Ground-state bootstrap of two coupled Kerr oscillators with one- and two-photon driving

Bosonic modes a and b have, with no cut-off on the number of quanta,
  H = a†²a² − a†a + 2(a†² + a²) + 0.5b†²b² − b†b + 3(b† + b) − 2(a†b + b†a).
Bound its lowest eigenvalue E₀ on both sides.

Bounds, including derived ones, are rounded outwards (lower ones down, upper ones up). Widths and growth factors come from the printed numbers.

Means are taken in a ground state, averaged over complex conjugation, so they are real. The equations of motion are
  [a, H] = 2a†a² + 4a† − a − 2b
  [b, H] = b†b² − 2a − b + 3
Stationarity, ⟨[O, H]⟩ = 0, gives
  O = a: 2⟨a†a²⟩ + 3⟨a⟩ − 2⟨b⟩ = 0
  O = b: ⟨b†b²⟩ − 2⟨a⟩ − ⟨b⟩ + 3 = 0
  O = a²: 4⟨a†a³⟩ + 8⟨a†a⟩ − 4⟨ab⟩ + 4 = 0
  O = a†b: −2⟨a†b†a²⟩ + ⟨b†²ab⟩ − 2⟨a†a⟩ − 4⟨ab⟩ + 2⟨b†b⟩ + 3⟨a⟩ = 0
  O = ab: 2⟨a†a²b⟩ + ⟨b†ab²⟩ − 2⟨a²⟩ − 2⟨ab⟩ + 4⟨b†a⟩ − 2⟨b²⟩ + 3⟨a⟩ = 0
No operator lowers the ground energy, so ⟨O†[H, O]⟩ ≥ 0:
  O = a: −2⟨a†²a²⟩ − 4⟨a²⟩ + ⟨a†a⟩ + 2⟨b†a⟩ ≥ 0
  O = a†: 2⟨a†²a²⟩ + 4⟨a²⟩ + 3⟨a†a⟩ − 2⟨b†a⟩ − 1 ≥ 0
  O = b: −⟨b†²b²⟩ + 2⟨b†a⟩ + ⟨b†b⟩ − 3⟨b⟩ ≥ 0
  O = b†: ⟨b†²b²⟩ − 2⟨b†a⟩ + ⟨b†b⟩ + 3⟨b⟩ − 1 ≥ 0
  O = a†a: −8⟨a²⟩ + 2⟨b†a⟩ ≥ 0
  O = a†b: 2⟨a†²b†a²b⟩ − ⟨a†b†²ab²⟩ + 2⟨a†b†a²⟩ + 4⟨b†a²b⟩ + 4⟨a†b†ab⟩ − 2⟨b†²ab⟩ − ⟨b†²b²⟩ − 3⟨a†ab⟩ + 2⟨b†a⟩ − 3⟨b⟩ ≥ 0

By themselves, squares O†O with O above degree 2 add nothing, since their leading terms can't cancel. They count in the rows that impose both ⟨O†O⟩ ≥ 0 and ⟨O†[H, O]⟩ ≥ 0. The table has the least and greatest ⟨H⟩ that the constraints allow, for all O up to a degree, from exactly checked semidefinite duals. The width between them is relative to 0.893, the best upper bound's gain over the best coherent state, whose energy is about −21.291.

constraints | free moments | lower | upper | width | seconds
squares only | 37 | −22.457 | none | — | 0.05
both, degree 2 | 51 | −22.415 | −17.388 | 5.6 | 0.1
both, degree 3 | 120 | −22.197 | −22.044 | 0.17 | 2
both, degree 4 | 228 | −22.183991 | −22.1773 | 0.0075 | 25

A trial state with 30 oscillator states a mode gives E₀ ≤ −22.183906. With constraints left out at degree 3, each bound's distance from the opposite end of the best interval, [−22.183991, −22.183906], grows by the factor in brackets:

restriction | lower | upper
O above degree 2 only annihilates | −22.347 (×12) | −20.291 (×14)
O above degree 2 has at most one creation operator | −22.290 (×8.1) | −21.284 (×6.4)
no O above degree 2 mixes modes | −22.284 (×7.6) | −21.148 (×7.4)
⟨O†[H, O]⟩ ≥ 0 only to degree 2, stationarity kept | −22.235 (×3.9) | −21.628 (×4.0)
⟨O†O⟩ only to degree 2 | −22.322 (×11) | −21.031 (×8.2)

With ⟨H⟩ at most the trial state's energy, the constraints bound other means, beside uncertified values.

mean of | certified at degree 3 | an optimum with squares only
a†a | [3.335, 3.361] | 3.34
b†b | [3.8994, 3.9032] | 3.92
a†²a² | [10.33, 10.51] | 10.26
a† + a | [−0.658, −0.633] | −0.72
a†² + a² | [−6.047, −5.960] | −5.95
a†b + b†a | [5.815, 5.843] | 5.87
a†b† + ab | [−4.00, −3.87] | −3.76
a†b†ab | [12.71, 12.86] | 12.73

The best coherent state, rounded to a = −0.3 + 1.8i and b = −1.4 + 1.3i, gives E₀ ≤ −21.269. The ratio ⟨a†²a²⟩/⟨a†a⟩² is in [0.914, 0.945], so the number distribution is narrower than Poisson's. The covariance of a†a and b†b is negative, in [−0.41, −0.14].